Testing second-order perturbation theory for a linear rotor in an axial field

(a) A linear rotor has H = L² + V with V = cos θ − 2 cos²θ, in units of its rotational constant. E₀ is its lowest energy. Let C be the energy through second order in P = V. First order is too high and the second-order term is negative, which suggests E₀ ≥ C. Prove or refute this.
(b) As in (a), with V = 6 cos θ − 2 cos²θ.

Bounds are rounded outwards (lower ones down, upper ones up), and in the proof C is rounded towards E₀. Gaps and percentages come from the rounded numbers as printed.

(a) The ground state has no node, so work among functions of θ alone. Here ∇²ψ = ψ″ + ψ′ cot θ, with weight sin θ. With c = cos θ ∈ [−1, 1], V = c − 2c².

Without P = c − 2c² the state is φ = 1, at energy 0. Averaging over the normalized measure, ⟨cⁿ⁺²⟩/⟨cⁿ⟩ = (n + 1)/(n + 3) and odd moments vanish, so ⟨c²⟩ = 1/3 and ⟨c⁴⟩ = 1/5. Then the first order is ⟨−2c² + c⟩ = −2/3. The correction gφ solves −∇²g = 2c² − c − 2/3, and matching powers gives g = c²/3 − c/2. The second order is
  ⟨g(P + 2/3)⟩ = ⟨−2c⁴/3 + 4c³/3 − 5c²/18 − c/3⟩ = −2/15 − 5/54 = −61/270
so C = −2/3 − 61/270 = −241/270 > −0.893.

Take ψ = 1 − 2c/3 + c²/3, so that ψ′ = (2/3 − 2c/3) sin θ. Averaging over the normalized measure, ⟨cⁿ⁺²⟩/⟨cⁿ⟩ = (n + 1)/(n + 3) and odd moments vanish, so ⟨c²⟩ = 1/3, ⟨c⁴⟩ = 1/5 and ⟨c⁶⟩ = 1/7. Then
  norm = ⟨c⁴/9 − 4c³/9 + 10c²/9 − 4c/3 + 1⟩ = 1/45 + 10/27 + 1 = 188/135
  kinetic = ⟨−4c⁴/9 + 8c³/9 − 8c/9 + 4/9⟩ = −4/45 + 4/9 = 16/45
  potential = ⟨−2c⁶/9 + c⁵ − 8c⁴/3 + 34c³/9 − 10c²/3 + c⟩ = −2/63 − 8/15 − 10/9 = −176/105
and E₀ ≤ (16/45 − 176/105)/(188/135) = −312/329 < −0.948. That is less than C, so the claim is false.

A valid lower bound. For real W(θ), integrating ‖ψ′ + Wψ‖² by parts gives H = A†A + U, with A = d/dθ + W and U = V + div W − W², where div W = W′ + W cot θ. As A†A ≥ 0, E₀ ≥ inf U, and a number lies under U if the difference can be written with no negative term. With W = (bc + a) sin θ, U = b²c⁴ + 2abc³ + (a² − b² + 3b − 2)c² + (−2ab + 2a + 1)c − a² − b, and inf U is largest near a = −0.551 and b = 0.505. For W = (12c/25 − 13/25) sin θ,
  div W = 36c²/25 − 26c/25 − 12/25 and W² = −144c⁴/625 + 312c³/625 − c²/25 − 312c/625 + 169/625
  U = 144c⁴/625 − 312c³/625 − 13c²/25 + 287c/625 − 469/625
  U + 9/8 = (c + 3/4)²[(1 − c)(384/625 − 144c/625) + 2/625] + (c/125 + 17/625) ≥ 0
so E₀ ≥ −9/8 = −1.125.

So −1.125 ≤ E₀ ≤ −0.948, a gap of 8.7% of the zero-point energy (2.04). Numerically (uncertified) E₀ ≈ −0.9634. On the same scale the lower bound misses it by 7.9%, and the upper by 0.75%. C ≈ −0.8926 lies above the numerical E₀ by 3.5% of that scale.

(b) With c = cos θ ∈ [−1, 1], V = 6c − 2c².

Without P = 6c − 2c² the state is φ = 1, at energy 0. Averaging over the normalized measure, ⟨cⁿ⁺²⟩/⟨cⁿ⟩ = (n + 1)/(n + 3) and odd moments vanish, so ⟨c²⟩ = 1/3 and ⟨c⁴⟩ = 1/5. Then the first order is ⟨−2c² + 6c⟩ = −2/3. The correction gφ solves −∇²g = 2c² − 6c − 2/3, and matching powers gives g = c²/3 − 3c. The second order is
  ⟨g(P + 2/3)⟩ = ⟨−2c⁴/3 + 8c³ − 160c²/9 − 2c⟩ = −2/15 − 160/27 = −818/135
so C = −2/3 − 818/135 = −908/135 < −6.725.

With W = a sin θ, U = (a² − 2)c² + (2a + 6)c − a², and inf U is largest near a = −1.87. For W = −(11/6) sin θ,
  div W = −11c/3 and W² = 121/36 − 121c²/36
  U = 49c²/36 + 7c/3 − 121/36
  U + 157/36 = 49c²/36 + 7c/3 + 1 = (49/36)(c + 6/7)² ≥ 0
so E₀ ≥ −157/36 > −4.362. That exceeds C, so the claim is true here.

Upper bound. The mean energy of any trial state is at least E₀. Take ψ = 1 − c, so that ψ′ = sin θ. Averaging over the normalized measure, ⟨cⁿ⁺²⟩/⟨cⁿ⟩ = (n + 1)/(n + 3) and odd moments vanish, so ⟨c²⟩ = 1/3 and ⟨c⁴⟩ = 1/5. Then
  norm = ⟨c² − 2c + 1⟩ = 1/3 + 1 = 4/3
  kinetic = ⟨−c² + 1⟩ = −1/3 + 1 = 2/3
  potential = ⟨−2c⁴ + 10c³ − 14c² + 6c⟩ = −2/5 − 14/3 = −76/15
and E₀ ≤ (2/3 − 76/15)/(4/3) = −33/10 = −3.3.

A more flexible state does better. Take ψ = 1 − 3c + 2c², so that ψ′ = (3 − 4c) sin θ. With ⟨c⁶⟩ = 1/7 as well,
  norm = ⟨4c⁴ − 12c³ + 13c² − 6c + 1⟩ = 4/5 + 13/3 + 1 = 92/15
  kinetic = ⟨−16c⁴ + 24c³ + 7c² − 24c + 9⟩ = −16/5 + 7/3 + 9 = 122/15
  potential = ⟨−8c⁶ + 48c⁵ − 98c⁴ + 90c³ − 38c² + 6c⟩ = −8/7 − 98/5 − 38/3 = −3508/105
and E₀ ≤ (122/15 − 3508/105)/(92/15) = −1327/322 < −4.121.

So −4.362 ≤ E₀ ≤ −4.121, a gap of 6.4% of the zero-point energy (3.74). Numerically (uncertified) E₀ ≈ −4.2565. On the same scale the lower bound misses it by 2.8%, and the upper bounds −3.300 and −4.121 by 26% and 3.6%. C ≈ −6.7259 lies below the numerical E₀ by 66% of that scale.